Choosing moments to bound the energy of a seven-site cluster with 17 bonds in the extended Hubbard model

The seven sites have one orbital each, and the 17 bonds are 1–2–3–4, 5–6, 1–3, 1–4, 1–5, 1–6, 1–7, 2–4, 2–5, 2–6, 2–7, 3–5, 3–6, 3–7 and 5–7. The Hamiltonian is H = −t Σ hᵢⱼ + U Σ nᵢ↑nᵢ↓ + V Σ (nᵢ − 1)(nⱼ − 1), where hᵢⱼ = Σσ (c†ᵢσ cⱼσ + h.c.) hops along a bond. Here t = 1, U = 6 and V = 3 on the bonds, so energies are in units of t.

E₀ is the lowest energy of this finite lattice model with six electrons. Which of nine families of constraints raise a lower bound on it most?

Bounds are rounded outwards (lower ones down, upper ones up), and in the table of candidates, shares between 1.5% and 2% are rounded down. Unless stated otherwise, gaps and percentages come from the printed numbers.

The one-electron levels are −5.044, −0.423, 0, 1 (twice), 1.299 and 2.167, so six free electrons close a shell below a gap of 1.000, at a total of −10.93. With the interaction, the best determinant found, with Sᶻ = 1, gives E₀ ≤ −7.5568, and a Lanczos vector of spin 1 over 1225 determinants gives E₀ ≤ −7.6367. Their difference, 0.0799, serves as the correlation energy.

A ground state makes the matrix ⟨A†B⟩ positive semidefinite for A, B in any list of operators, and has ⟨A†(Σnᵢ − 6)⟩ = 0, so the least ⟨H⟩ under these conditions is a lower bound. The first list has 1, cᵢσ, nᵢ, nᵢ↑nᵢ↓, cᵢ↑cᵢ↓, the spins Sᵢ and their adjoints. Averaging over spin rotations and the 12 permutations of the sites that preserve H leaves 62 unknown moments, and the bound is −11.1023. No state has the optimal moments found. They make site 5 empty, single and double with probabilities p₀ = 0.000, p₁ = 1.000 and p₂ = 0.000, for which Cauchy–Schwarz limits √(⟨h₁₅⟩² + ⟨h₂₅⟩² + ⟨h₃₅⟩² + ⟨h₅₆⟩² + ⟨h₅₇⟩²) to √(8p₁)(√p₀ + √p₂) = 0.00, yet they have √(0.343² + 0.343² + 0.343² + 1.003² + 1.003²) = 1.54.

At site 4 the equations of motion are
  [c₄↑, H] = −c₁↑ − c₂↑ − c₃↑ + 6n₄↓c₄↑ + φc₄↑,
  [n₄↓c₄↑, H] = 6n₄↓c₄↑ + φn₄↓c₄↑ − (n₄↓c₁↑ − S⁻₄c₁↓ + c†₁↓c₄↑c₄↓) − (n₄↓c₂↑ − S⁻₄c₂↓ + c†₂↓c₄↑c₄↓) − (n₄↓c₃↑ − S⁻₄c₃↓ + c†₃↓c₄↑c₄↓),
where φ = 3(n₁ − 1) + 3(n₂ − 1) + 3(n₃ − 1) is the potential of the other sites.
They suggest some of these nine candidates, each taken together with adjoints, spin-rotated images and i ↔ j:
- Hubbard operators: nᵢ↓cᵢ↑ on the 7 sites
- bond hops: c†ᵢσ cⱼσ′ on the 17 bonds
- spin-dressed electrons: Sᶻᵢcⱼ↑ + S⁻ᵢcⱼ↓ on the 17 bonds
- charge-dressed electrons: nᵢcⱼ↑ on the 17 bonds
- pair-dressed holes: c†ⱼ↓cᵢ↑cᵢ↓ on the 17 bonds
- spin twists: Sᵢ×Sⱼ on the 17 bonds
- assisted hops: Σσ (nᵢ,−σ − ½)c†ᵢσ cⱼσ on the 17 bonds
- distant charge dressings: nᵢcₖ↑ on the 4 pairs i, k two bonds apart
- three-site density matrices: ρ ⪰ 0 on the 32 connected triples

Each round tries every candidate left. The table gives the share of the remaining gap that it closes, and the best is kept. A row ends when its family is kept. We stop after six rounds. Figures for sets whose bounds aren't printed use unrounded values.

candidate | round 1 | round 2 | round 3 | round 4 | round 5 | round 6
Hubbard operators | 16% | 4% | 4% | 2% | 18% | 18%
bond hops | 60%
spin-dressed electrons | 0% | 5% | 7% | 9% | 18%
charge-dressed electrons | 46% | 29% | 15% | 16%
pair-dressed holes | 10% | 8% | 4% | 1.5% | 5% | 11%
spin twists | 0% | 0.1% | 1.5% | 1% | 1% | 0.2%
assisted hops | 6% | 21% | 18%
distant charge dressings | 19% | 1% | 1.9% | 1% | 11% | 15%
three-site density matrices | 60% | 35%

round | added | moments | largest block | seconds for the kept set | E₀ ≥ | gap/correlation energy
1 | bond hops | 166 | 27 | 0.1 | −9.0141 | 1724%
2 | three-site density matrices | 543 | 27 | 0.3 | −8.5293 | 1117%
3 | assisted hops | 669 | 61 | 0.7 | −8.3720 | 920%
4 | charge-dressed electrons | 700 | 61 | 0.6 | −8.2577 | 777%
5 | spin-dressed electrons | 782 | 61 | 0.9 | −8.1449 | 636%
6 | Hubbard operators | 786 | 61 | 0.7 | −8.0545 | 523%

The Hubbard operators work together with the charge-dressed electrons: they raise the bound by 0.018 in round 4, but by 0.110 in round 5. Once the bond hops are in, the gain from three-site density matrices falls from 2.072 to 0.4848. Leaving one family out of the final set multiplies its gap by 1.27 (bond hops), 1.50 (three-site density matrices), 1.12 (assisted hops), 1.47 (charge-dressed electrons), 1.22 (spin-dressed electrons) and 1.22 (Hubbard operators).

Here are some uncertified moments of the optima found, beside the symmetry-averaged trial state's. Some spin correlations are left out.

moment | round 1 | round 2 | round 6 | trial state
⟨n₁⟩ | 1.165 | 1.127 | 1.176 | 1.515
⟨n₄⟩ | 0.531 | 0.611 | 0.553 | 0.171
⟨n₅⟩ | 0.923 | 0.896 | 0.915 | 1.000
⟨n₆⟩ | 0.526 | 0.556 | 0.502 | 0.142
⟨n₁↑n₁↓⟩ | 0.225 | 0.251 | 0.296 | 0.525
⟨n₄↑n₄↓⟩ | 0.035 | 0.067 | 0.049 | 0.002
⟨n₅↑n₅↓⟩ | 0.051 | 0.061 | 0.084 | 0.082
⟨n₆↑n₆↓⟩ | 0.034 | 0.049 | 0.045 | 0.003
⟨h₁₂⟩ | 0.226 | 0.243 | 0.238 | 0.054
⟨h₁₄⟩ | 0.675 | 0.705 | 0.635 | 0.515
⟨h₁₅⟩ | 0.342 | 0.338 | 0.328 | 0.276
⟨h₁₆⟩ | 0.472 | 0.452 | 0.434 | 0.434
⟨h₅₆⟩ | 0.730 | 0.758 | 0.708 | 0.535
⟨S₁·S₂⟩ | – | −0.030 | −0.019 | 0.004
⟨S₁·S₄⟩ | – | −0.098 | −0.087 | −0.017
⟨S₁·S₅⟩ | – | −0.072 | −0.056 | 0.070
⟨S₁·S₆⟩ | – | −0.043 | −0.034 | −0.019

The mean occupations per one-electron orbital, each rounded on its own, are:

level | round 1 | round 2 | round 6 | trial state
−5.044 | 1.973 | 1.985 | 1.961 | 1.939
−0.423 | 1.092 | 1.171 | 1.036 | 0.537
0.000 | 0.633 | 0.548 | 0.506 | 0.003
1.000 | 1.051 | 1.006 | 1.057 | 1.488
1.299 | 0.174 | 0.246 | 0.280 | 0.409
2.167 | 0.026 | 0.039 | 0.104 | 0.135

With the multipliers checked in interval arithmetic, the families kept give −8.0545 ≤ E₀ ≤ −7.6367. For other values of V, here is the bracket with the first list and Hubbard operators, and the share of it that one more family closes.

V | 0 | 0.75 | 1.5 | 6
E₀ ≤ | −5.982 | −6.201 | −6.448 | −25.969
E₀ ≥ | −7.521 | −8.152 | −8.843 | −27.169
bond hops | 37% | 47% | 51% | 99%
spin-dressed electrons | 68% | 48% | 31% | 11%
charge-dressed electrons | 16% | 35% | 47% | 99%
pair-dressed holes | 5% | 10% | 11% | 53%
spin twists | 0% | 0% | 0% | 0%
assisted hops | 10% | 18% | 16% | 73%
distant charge dressings | 12% | 36% | 44% | 74%
three-site density matrices | 53% | 62% | 67% | 99%